Building a superpotential for a potential that changes its power, one function at a time

In the continuum in three dimensions, H = −∇² + V(r) (ħ = 1, mass ½), with V(r) = 30r³/(1 + r). Bound the lowest level E with ℓ = 0 and with ℓ = 1 by factorizing H. Errors are relative to the kinetic energy.

Bounds are rounded outwards (lower ones down, upper ones up). Errors come from the printed numbers, unless stated otherwise.

For ℓ = 0 and any φ(r), let A = d/dr − 1/r + φ. On reduced radial functions H = A†A + L, where L = V + φ′ + 2φ/r − φ², so E ≥ inf L (Barta), as A†A ≥ 0. If the solution of Au = 0 has a finite norm and energy, it gives the upper bound ⟨L⟩. Maximizing inf L is a convex problem. Of 33 candidate terms, each step adds the one that does best and can be rounded and proved in interval arithmetic, with near ties going to the shorter formula. A few of the others, picked by rank, are compared with it, using unrounded and uncertified optima. The tables give each step's bounds, L at a few radii, and the time to round and prove the lower bound. Errors are measured from the middle of the node count's interval.

1. Alone, r leaves an error of 7.3%. Using r/√(4 + r²) instead would make it 1.8 times as large, and using r/(4 + r²) instead would make it 2.5 times as large. With φ = 3.9r, L = 11.7 − 15.21r² + 30r³/(1 + r) ≥ 10.26, tightest at r ≈ 0.63. Here u = r exp(−1.95r²).
2. Adding r/(1 + r²) removes 95% of the error. That gain would be 93% as large with r e^(−r²), under 1% with e^(−r) and under 1% with a constant. With φ = 4.69r − 1.052r/(1 + r²), L = 14.07 − 21.9961r² + 30r³/(1 + r) − 3.156/(1 + r²) + 9.86776r²/(1 + r²) + 0.997296r²/(1 + r²)² ≥ 10.677, tightest at r ≈ 0.46 and 0.99. Here u = r (1 + r²)^(0.526) exp(−2.345r²).
3. Adding r/√(0.04 + r²) removes 61% of the error. That gain would be 89% as large with r e^(−0.5r), under 1% with e^(−r) and under 1% with a constant. With φ = 4.67r − 0.972r/(1 + r²) − 0.027r/√(0.04 + r²), L = 14.01 − 21.8089r² − 0.081/√(0.04 + r²) + 0.25218r²/√(0.04 + r²) + 30r³/(1 + r) − 0.000729r²/(0.04 + r²) − 2.916/(1 + r²) + 9.07848r²/(1 + r²) + 0.027r²/(0.04 + r²)^(3/2) − 0.052488r²/((1 + r²)√(0.04 + r²)) + 0.999216r²/(1 + r²)² ≥ 10.689, tightest at r ≈ 0, 0.44 and 0.88.

A validated node count gives 10.6966806 < E < 10.6966808, with a kinetic energy near 6.01.
step | lower | error | upper | error | L(0.1) | L(0.32) | L(0.55) | L(0.81) | L(1) | time
1 | 10.26 | 7.3% | 10.711 | 0.24% | 11.58 | 10.89 | 10.32 | 10.53 | 11.49 | 8 ms
2 | 10.677 | 0.33% | 10.696705 | 0.00040% | 10.860 | 10.700 | 10.683 | 10.689 | 10.679 | 40 ms
3 | 10.689 | 0.13% | 10.696706 | 0.00042% | 10.7025 | 10.6956 | 10.6920 | 10.6906 | 10.6990 | 50 ms

Refitting without one term multiplies the final unrounded error by 280 (r), 36 (r/(1 + r²)) and 2.5 (r/√(0.04 + r²)). At step 2 the dual optimum (uncertified), the lowest-energy distribution that these terms can't rule out, puts probabilities 0.782 and 0.218 at r ≈ 0.461 and 0.976. Its ⟨r⟩ ≈ 0.573 and ⟨V⟩ ≈ 4.65 compare with the true 0.566 and 4.68.

For ℓ = 1, L = V + φ′ + 4φ/r − φ².

1. Alone, r leaves an error of 4.1%. Using r/√(4 + r²) instead would make it 2.3 times as large, and using r/(4 + r²) instead would make it 3.5 times as large. With φ = 4.1r, L = 20.5 − 16.81r² + 30r³/(1 + r) ≥ 18.27, tightest at r ≈ 0.78. Here u = r² exp(−2.05r²).
2. Adding r/(1 + r²) removes 97% of the error. That gain would be 98% as large with r e^(−r²). With φ = 4.68r − 0.8916r/(1 + r²), L = 23.4 − 21.9024r² + 30r³/(1 + r) − 4.458/(1 + r²) + 8.345376r²/(1 + r²) + 0.98824944r²/(1 + r²)² ≥ 18.685, tightest at r ≈ 0.50 and 0.93. Here u = r² (1 + r²)^(0.4458) exp(−2.34r²).
3. Adding r e^(−0.25r²) removes 36% of the error. That gain would be 99% as large with r e^(−0.5r). With φ = 4.8r − 0.78r/(1 + r²) − 0.216r e^(−0.25r²), L = 24 − 23.04r² + 30r³/(1 + r) − 3.9/(1 + r²) + 7.488r²/(1 + r²) + 0.9516r²/(1 + r²)² − 1.08e^(−0.25r²) + 2.1816r²e^(−0.25r²) − 0.33696r²e^(−0.25r²)/(1 + r²) − 0.046656r²e^(−0.5r²) ≥ 18.6901, tightest at r ≈ 0.59 and 1.0.

A validated node count gives 18.6990716 < E < 18.6990717, with a kinetic energy near 10.4.
step | lower | error | upper | error | L(0.2) | L(0.49) | L(0.72) | L(0.98) | L(1) | time
1 | 18.27 | 4.1% | 18.713 | 0.13% | 20.03 | 18.83 | 18.30 | 18.62 | 18.69 | 5 ms
2 | 18.685 | 0.14% | 18.699157 | 0.00082% | 18.795 | 18.685 | 18.691 | 18.687 | 18.688 | 20 ms
3 | 18.6901 | 0.086% | 18.699084 | 0.00012% | 18.854 | 18.6951 | 18.6932 | 18.6906 | 18.6903 | 60 ms

At step 3 the dual optimum (uncertified), the lowest-energy distribution that these terms can't rule out, puts probabilities 0.653 and 0.347 at r ≈ 0.577 and 1.05. Its ⟨r⟩ ≈ 0.741 and ⟨V⟩ ≈ 8.26 compare with the true 0.738 and 8.25.

These factorizations alone put the excitation energy between 7.993 and 8.011.